Is there a gap in a qubit chain with the move 011 ↔ 101?

Each site of an infinite chain has the states |0⟩, |1⟩, and H = Σhᵢ, where hᵢ acts on 3 consecutive sites as P₁ + P₂, with orthogonal projectors on
P₁: 2|011⟩ − |101⟩
P₂: the span of |001⟩, |111⟩
Bound Δ, the infimum of the positive spectrum over all finite defects and domain walls between zero-energy states.

All bounds are rounded outwards (lower ones down, upper ones up). The percentage width comes from the printed bounds, as does the percentage after “at least”, which is rounded down.

The moves conserve the count N(1). Up to period 3, the repeating pattern on which no term acts is 0.

Upper bounds. H maps a finite defect in such patterns only to other shapes and positions of it, and any positive level among these is at least Δ. A search of hundreds of defects for low levels gave these examples:
- …000 11001001 000… and …000 101001001 000… form a closed class, which stays in place. On it 5H = [[19,−2], [−2,16]]. Here the lowest level is 3.
- …000 11001 000… and …000 101001 000… form a closed class, which stays in place. On it 5H = [[14,−2], [−2,11]]. Here the lowest level is 2.
- …000 1 000… cannot move. On it H = 1.

On 4 sites, h₁+h₂ splits the strings on which it acts into connected classes:
0001 (and 3 more with this spectrum): 1
0011 0101: [[9,−2], [−2,1]]/5, characteristic polynomial 5x² − 10x + 1, eigenvalues (5 − 2√5)/5, (5 + 2√5)/5
0110 1010: [[4,−2], [−2,1]]/5, eigenvalues 0, 1
0111 1011 1101: [[9,−2,0], [−2,5,−2], [0,−2,1]]/5, characteristic polynomial (x − 1)(25x² − 50x + 1), eigenvalues (5 − 2√6)/5, 1, (5 + 2√6)/5
1111: 2

On 5 sites, h₁+h₂+h₃ has these classes:
00001 (and 7 more with this spectrum): 1
00011 00101: [[9,−2], [−2,6]]/5, eigenvalues 1, 2
00110 01010: [[9,−2], [−2,1]]/5, characteristic polynomial 5x² − 10x + 1, eigenvalues (5 − 2√5)/5, (5 + 2√5)/5
00111 01011 01101 10011 10101: [[14,−2,0,0,0], [−2,5,−2,0,0], [0,−2,5,0,−2], [0,0,0,9,−2], [0,0,−2,−2,2]]/5, characteristic polynomial 625x⁵ − 4375x⁴ + 10775x³ − 11125x² + 4264x − 292, eigenvalues 0.0864, 0.689, 1.41, 1.92, …
01100 10100: [[4,−2], [−2,1]]/5, eigenvalues 0, 1
01110 10110 11010: [[9,−2,0], [−2,5,−2], [0,−2,1]]/5, characteristic polynomial (x − 1)(25x² − 50x + 1), eigenvalues (5 − 2√6)/5, 1, (5 + 2√6)/5
01111 10111 11011 11101: [[14,−2,0,0], [−2,10,−2,0], [0,−2,5,−2], [0,0,−2,6]]/5, characteristic polynomial (x − 2)(25x³ − 125x² + 172x − 64), eigenvalues 0.608, 1.41, 2, 2.98
11110: 2
11111: 3

Lower bounds. Let εₘ be the least nonzero level of m consecutive terms with open ends. Terms more than 2 apart commute, so their products are ≥ 0, and ‖h‖ ≤ 1. Squaring the block and adding its translates, as Knabe did, then gives Δ ≥ (mεₘ − 2²)/(m − 2), which no length below makes positive. More flexibly, a semidefinite program makes Σᵢⱼhᵢhⱼ/(m − |i − j|) − γΣhᵢ/m + Y⊗1 − 1⊗Y ≥ 0 on the block, where Y acts on the excited states of m − 1 terms, within each class of strings that they connect. Over all translates Y cancels and only distant products are missing, so H² ≥ γH and Δ ≥ γ.
m | largest matrix | εₘ ≥ | in the class of | unknowns in Y | γ | seconds
3 | 5 | 0.0202 | 01110 | 15 | fails (≈ −0.11) | 0.02
4 | 9 | 0.0202 | 011100 | 48 | 0.295 | 0.09
5 | 14 | 0.0202 | 0111000 | 139 | 0.435 | 0.2
6 | 28 | 0.0202 | 01110000 | 419 | 0.518 | 0.4
7 | 48 | 0.0202 | 011100000 | 1281 | 0.636 | 1
8 | 90 | 0.0202 | 0111000000 | 4153 | 0.720 | 14
9 | 165 | 0.0202 | 01110000000 | – | not run | 0.2

What mattered at m = 7. Each version of that inequality is limited by a worst block state (uncertified), whose products at distance 0, 1, … add up to about the best γ, in units of its energy. With Y = 0 it has 50, 50, ≈0, ≈0, ≈0, ≈0, ≈0% of its energy on successive terms, whereas Y forces equal shares.
version | % of its energy in the leading parts of h | products by distance | γ
Y = 0 | P₁: 58, P₂: 42 | 1.000, −1.143, ≈0, ≈0, ≈0, ≈0, ≈0 | none
no products beyond distance 2 | P₂: 52, P₁: 48 | 1.000, −0.812, 0.015 | 0.202
full | P₂: 55, P₁: 45 | 1.000, −0.837, 0.092, 0.101, 0.103, 0.118, 0.061 | 0.636

So 0.720 ≤ Δ ≤ 1, a width of 28% of the upper bound. The level ε₉ ≤ 0.0203, with 50, 50, ≈0, ≈0, ≈0, ≈0, ≈0, ≈0, ≈0% of its energy on successive terms, lies at least 97% below Δ: the ends put it inside the bulk gap.